A quantum dot of 15 unit cubes in four layers

Layer 1:
· · · ·
· · · ·
· · A B
· · · ·

Layer 2:
· · C ·
· · D ·
E F G H
I · · ·

Layer 3:
· · · ·
· · · J
K L M N
· · · ·

Layer 4:
· · · ·
· · · ·
O · · ·
· · · ·

Layers are stacked along z, with x to the right and y up the page. Bound the lowest eigenvalue λ of the continuum −∇² in the union of A to O, with ψ = 0 on its surface. Which shared faces matter most to the lower bound?

Bounds are rounded outwards (lower ones down, upper ones up). Gaps and losses come from the printed bounds.

Enlarging the dot lowers λ, so the enclosing 4×4×4 box gives λ ≥ π²(1/16 + 1/16 + 1/16) ≥ 1.850. The ball of the same volume 15, with a radius just under 1.5300, lies lower too (Faber–Krahn), so λ ≥ π²/1.5300² ≥ 4.216. Along a wall-to-wall chord of length ℓ, the kinetic energy is at least π²/ℓ² per unit probability. Summed over the axis-parallel chords through a point, 1/ℓ² is 1/16 + 1/9 + 1/9 = 41/144 in G; 1/16 + 1/9 + 1/4 = 61/144 in E and N; 1/16 + 1/9 + 1 = 169/144 in H, K and M; 1/16 + 1/4 + 1 = 21/16 in F and L; 1/9 + 1/4 + 1 = 49/36 in A and B; 1/9 + 1 + 1 = 19/9 in C, D and O; and no less in I and J. So λ ≥ 41π²/144 ≥ 2.810.

A plane section, which costs at least its own lowest level (certified separately), can replace two of the chords. Each cube then pays for its section and for the chord normal to it.

normal | sections and their lower bounds | a cheapest cube | λ ≥
x | ACDGM 8.00; BHJN, EIKO 9.35; FL 12.33 | G: 8.00 + π²/16 | 8.61
y | ABEFGHKLMNO 2.52; C, D, I, J 19.73 | G: 2.52 + π²/9 | 3.61
z | CDEFGHI 7.90; JKLMN 9.31; AB 12.33; O 19.73 | E: 7.90 + π²/9 | 8.99

The inscribed 4×1×2 box EFGHKLMN gives λ ≤ 21π²/16 ≤ 12.96. A better trial state mixes the normalized ground states of four boxes, each extended by zero: u₁ on EFGHKLMN (4×1×2, level 12.96), u₂ on ABGHMN (2×1×3, level 13.44), u₃ on CDG (1×3×1, level 20.84) and u₄ on JN (1×2×1, level 22.21). Where they overlap, (∫uᵢuⱼ, ∫∇uᵢ·∇uⱼ) is (0.486, 5.64) for u₁u₂; (0.124, 0.521) for u₁u₃; (0.0864, 0.481) for u₁u₄; (0.153, 0.718) for u₂u₃; (0.129, 0.779) for u₂u₄. These are rounded to the safe side, and ψ = 10u₁ + 7u₂ + 2u₃ + u₄ has ∫ψ² ≥ 234.818 and ∫|∇ψ|² ≤ 2911.2, so λ ≤ 12.40.

Hersch's method gives each shared face its own number p, and adds p∫ψ² over that face to the energy on one side and −p∫ψ² on the other, which changes nothing in total. Each cube then separates into intervals with these Robin coefficients at their ends (∞ at walls), and λ is at least the lowest cube's level. The table gives each interval's two coefficients and its ground state, with rounded constants and coordinates measured within the cube, and adds up the exact levels, each rounded down.

cube | x ends: ground state | y | z | level ≥
A | (∞, 0.9): sin(1.99x) | (∞, ∞): sin(πy) | (∞, −1.9): sinh(1.80z) | 3.97 + 9.86 − 3.24 = 10.59
B | (−0.9, ∞): sin(0.542(1−x)) | (∞, ∞): sin(πy) | (∞, −0.9): sin(0.542z) | 0.29 + 9.86 + 0.29 = 10.44
C | (∞, ∞): sin(πx) | (−3, ∞): sinh(2.98(1−y)) | (∞, ∞): sin(πz) | 9.86 − 8.91 + 9.86 = 10.81
D | (∞, ∞): sin(πx) | (−3, 3): exp(−3y) | (∞, ∞): sin(πz) | 9.86 − 9.00 + 9.86 = 10.72
E | (∞, −0.6): sin(1.05x) | (3, ∞): sin(2.46(1−y)) | (∞, 0.5): sin(1.84z) | 1.10 + 6.03 + 3.37 = 10.50
F | (0.6, −1.6): cosh(1.66x + 0.38) | (∞, ∞): sin(πy) | (∞, 0.6): sin(1.88z) | −2.75 + 9.86 + 3.53 = 10.64
G | (1.6, 1.1): cos(1.47x − 0.83) | (∞, 3): sin(2.46y) | (1.9, 1): cos(1.49z − 0.90) | 2.16 + 6.03 + 2.23 = 10.42
H | (−1.1, ∞): sinh(0.553(1−x)) | (∞, ∞): sin(πy) | (0.9, 0.1): cos(0.898z − 0.79) | −0.31 + 9.86 + 0.80 = 10.35
I | (∞, ∞): sin(πx) | (∞, −3): sinh(2.98y) | (∞, ∞): sin(πz) | 9.86 − 8.91 + 9.86 = 10.81
J | (∞, ∞): sin(πx) | (−3, ∞): sinh(2.98(1−y)) | (∞, ∞): sin(πz) | 9.86 − 8.91 + 9.86 = 10.81
K | (∞, −1): x | (∞, ∞): sin(πy) | (−0.5, 3): sin(0.732(1−z) + 0.24) | 9.86 + 0.53 = 10.39
L | (1, −0.7): sinh(0.604x + 0.70) | (∞, ∞): sin(πy) | (−0.6, ∞): sin(1.05(1−z)) | −0.37 + 9.86 + 1.10 = 10.59
M | (0.7, 0.1): cos(0.825x − 0.70) | (∞, ∞): sin(πy) | (−1, ∞): (1−z) | 0.67 + 9.86 = 10.53
N | (−0.1, ∞): sin(1.50(1−x)) | (∞, 3): sin(2.46y) | (−0.1, ∞): sin(1.50(1−z)) | 2.26 + 6.03 + 2.26 = 10.55
O | (∞, ∞): sin(πx) | (∞, ∞): sin(πy) | (−3, ∞): sinh(2.98(1−z)) | 9.86 + 9.86 − 8.91 = 10.81

Hence λ ≥ 10.35, set by H, which beats the planes' 8.99. Subdividing tightens this. Each row below uses the optimal p on its grid for the lower bound, and Rayleigh–Ritz with piecewise triquadratic functions for the upper one. Graded parts grow as 1:3:5 from both ends.

parts per side | numbers p | functions | lower | upper | gap/upper | time
1 | 18 | 37 | 10.49 | 11.63 | 9.8% | 10 ms
2 equal | 252 | 579 | 10.68 | 11.46 | 6.8% | 50 ms
4 equal | 2448 | 6055 | 10.98 | 11.36 | 3.3% | 0.5 s
4 graded | 2448 | 6055 | 11.09 | 11.33 | 2.1% | 0.6 s
6 graded | 8748 | 22187 | 11.19 | 11.32 | 1.1% | 6.2 s

The undivided cubes give 10.49 with optimal p. Here one face at a time is held at p = 0, a plain Neumann cut, and the others are re-optimized.

face | size of its best p | λ ≥ | loss
D–G | 3.04 | 8.53 | 1.96
A–G | 1.92 | 9.74 | 0.75
F–G | 1.67 | 9.79 | 0.70
G–M | 1.03 | 10.00 | 0.49
G–H | 1.06 | 10.00 | 0.49
J–N | 3.05 | 10.09 | 0.40
E–I | 3.05 | 10.44 | 0.05
B–H | 0.90 | 10.44 | 0.05
F–L | 0.64 | 10.44 | 0.05
A–B | 0.89 | 10.44 | 0.05
L–M | 0.70 | 10.45 | 0.04
K–L | 1.01 | 10.47 | 0.02
K–O | 3.05 | 10.48 | 0.01
E–F | 0.59 | 10.49 | <0.01

No other face costs more than the last row.